A sum of squares for the Ising model in a tilted field on the complete graph of five sites

Each site has a spin ½ with Pauli matrices X, Y, Z, and a string is a product of these. Enclose the lowest eigenvalue E₀ of
  (a) H = 2Z₁Z₂ + 2Z₁Z₃ + 2Z₁Z₄ + 2Z₁Z₅ + 2Z₂Z₃ + 2Z₂Z₄ + 2Z₂Z₅ + 2Z₃Z₄ + 2Z₃Z₅ + 2Z₄Z₅ − 2X₁ − 2X₂ − 2X₃ − 2X₄ − 2X₅ − Z₁ − Z₂ − Z₃ − Z₄ − Z₅
  (b) H = −3Z₁Z₂ − 2Z₁Z₃ − 4Z₁Z₄ − 3Z₁Z₅ − 2Z₂Z₃ − 3Z₂Z₄ − 4Z₂Z₅ − 2Z₃Z₄ − 2Z₃Z₅ − 3Z₄Z₅ − X₁ − X₂ − X₃ − X₄ − X₅ − 2Z₁ − 2Z₂ − 2Z₃ − 2Z₄ − 2Z₅

Bounds are rounded outwards (lower ones down, upper ones up). Percentages come from the rounded numbers as printed.

(a) Giving each term its own lowest eigenvalue, E₀ ≥ −35. The aim is to write the energy as a constant plus squares A†A, whose means cannot be negative. H is unchanged by the site permutations (1 2 3 4 5) and (1 2). Average the ground state over the group that these generate, and write ≃ between operators that then have equal means. Then H ≃ 20Z₁Z₂ − 10X₁ − 5Z₁. In A†A, two strings with real coefficients leave a cross term only if they commute, and a relative factor i reverses that. Take
  A₁ = 9 + 3Z₁Z₂ + 3Z₂Z₃ + 3Z₂Z₄ + 4Z₂Z₅ − 9X₂ − 2Z₂
    A₁² = 209 + 54Z₁Z₂ + 54Z₂Z₃ + 54Z₂Z₄ + 72Z₂Z₅ − 162X₂ − 36Z₂ + 18Z₁Z₃ + 18Z₁Z₄ + 24Z₁Z₅ − 12Z₁ + 18Z₃Z₄ + 24Z₃Z₅ − 12Z₃ + 24Z₄Z₅ − 12Z₄ − 16Z₅ ≃ 209 + 360Z₁Z₂ − 162X₁ − 88Z₁
Let W = A₁², and compare it with the energy term by term:
operator | coefficient in W | in 18H
Z₁Z₂ | 360 | 360
X₁ | −162 | −180
Z₁ | −88 | −90
1 | 209 | 0
So 18H ≃ W − 209 − 18X₁ − 2Z₁. As ⟨W⟩ ≥ 0 and no string's mean exceeds 1 in size, E₀ ≥ (−209 − 18 − 2)/18 = −229/18 ≥ −12.7223.

For an upper bound, take these blocks side by side (unnormalized, with Z = 1 on ↑):
  2|↑↑↑⟩ + 4|↑↑↓⟩ + 4|↑↓↑⟩ + 3|↑↓↓⟩ + 4|↓↑↑⟩ + 3|↓↑↓⟩ + 3|↓↓↑⟩ + |↓↓↓⟩ on sites 1, 2 and 5, with ⟨X₁⟩ = ⟨X₂⟩ = ⟨X₅⟩ = 7/8, ⟨Z₁⟩ = ⟨Z₂⟩ = ⟨Z₅⟩ = 1/8, ⟨Z₁Z₂⟩ = ⟨Z₁Z₅⟩ = ⟨Z₂Z₅⟩ = −1/4
  2|↑↑⟩ + 3|↑↓⟩ + 3|↓↑⟩ + 2|↓↓⟩ on sites 3 and 4, with ⟨X₃⟩ = ⟨X₄⟩ = 12/13, ⟨Z₃⟩ = ⟨Z₄⟩ = 0, ⟨Z₃Z₄⟩ = −5/13
A term's mean is the product of its parts' means in the blocks. This gives ⟨H⟩ = 2·(−1/4) + 2·(−1/4) + 2·(−1/4) + 2·(−5/13) − 2·(7/8) − 2·(7/8) − 2·(12/13) − 2·(12/13) − 2·(7/8) − 1/8 − 1/8 − 1/8 = −1205/104 ≤ −11.5865.

Hence −12.7223 ≤ E₀ ≤ −11.5865, a gap of 9.8% of the trial energy's depth below the spectrum's mean (at 0). Numerically (uncertified) E₀ ≈ −12.2929, so the upper bound has 62% of the slack.

(b) Term by term, E₀ ≥ −43. H is unchanged by the site permutations (1 2 4 5) and (1 4). Average the ground state over the group that these generate, and write ≃ between operators that then have equal means. Then H ≃ −12Z₁Z₂ − 8Z₁Z₃ − 8Z₁Z₄ − 4X₁ − X₃ − 8Z₁ − 2Z₃. Take
  A₁ = 6 − 3Z₂Z₃ − 3Z₃Z₄ − X₃ − 12Z₁ + 4Z₄ + 8Z₅ + 2iY₁
    A₁†A₁ = 283 − 36Z₂Z₃ − 36Z₃Z₄ − 12X₃ − 144Z₁ + 48Z₄ + 96Z₅ + 18Z₂Z₄ + 72Z₁Z₂Z₃ − 24Z₂Z₃Z₄ − 48Z₂Z₃Z₅ + 72Z₁Z₃Z₄ − 24Z₃ − 48Z₃Z₄Z₅ + 24Z₁X₃ − 8X₃Z₄ − 16X₃Z₅ − 96Z₁Z₄ − 192Z₁Z₅ − 48X₁ + 64Z₄Z₅ ≃ 283 − 72Z₁Z₃ − 12X₃ − 110Z₁Z₂ + 24Z₁Z₃Z₄ − 24Z₃ − 96Z₁Z₄ − 48X₁
Let W = A₁†A₁:
operator | in W | in 12H
Z₁Z₂ | −110 | −144
Z₁Z₃ | −72 | −96
Z₁Z₄ | −96 | −96
X₁ | −48 | −48
X₃ | −12 | −12
Z₁ | 0 | −96
Z₃ | −24 | −24
Z₁Z₃Z₄ | 24 | 0
1 | 283 | 0
So 12H ≃ W − 283 − 34Z₁Z₂ − 24Z₁Z₃ − 96Z₁ − 24Z₁Z₃Z₄. Thus E₀ ≥ (−283 − 34 − 24 − 96 − 24)/12 = −461/12 ≥ −38.4167.

For an upper bound, take the state with Z₁ = Z₂ = Z₃ = Z₄ = Z₅ = 1. Only products of the fixed strings have nonzero means, so ⟨Z₁Z₂⟩ = ⟨Z₁Z₃⟩ = ⟨Z₁Z₄⟩ = ⟨Z₁Z₅⟩ = ⟨Z₂Z₃⟩ = ⟨Z₂Z₄⟩ = ⟨Z₂Z₅⟩ = ⟨Z₃Z₄⟩ = ⟨Z₃Z₅⟩ = ⟨Z₄Z₅⟩ = 1, ⟨X₁⟩ = ⟨X₂⟩ = ⟨X₃⟩ = ⟨X₄⟩ = ⟨X₅⟩ = 0. This gives ⟨H⟩ = −3 − 2 − 4 − 3 − 2 − 3 − 4 − 2 − 2 − 3 − 2 − 2 − 2 − 2 − 2 = −38.

Hence −38.4167 ≤ E₀ ≤ −38, a gap of 1.1% of the trial energy's depth below the spectrum's mean (at 0). Numerically E₀ ≈ −38.1928, so the lower bound has 54% of the slack.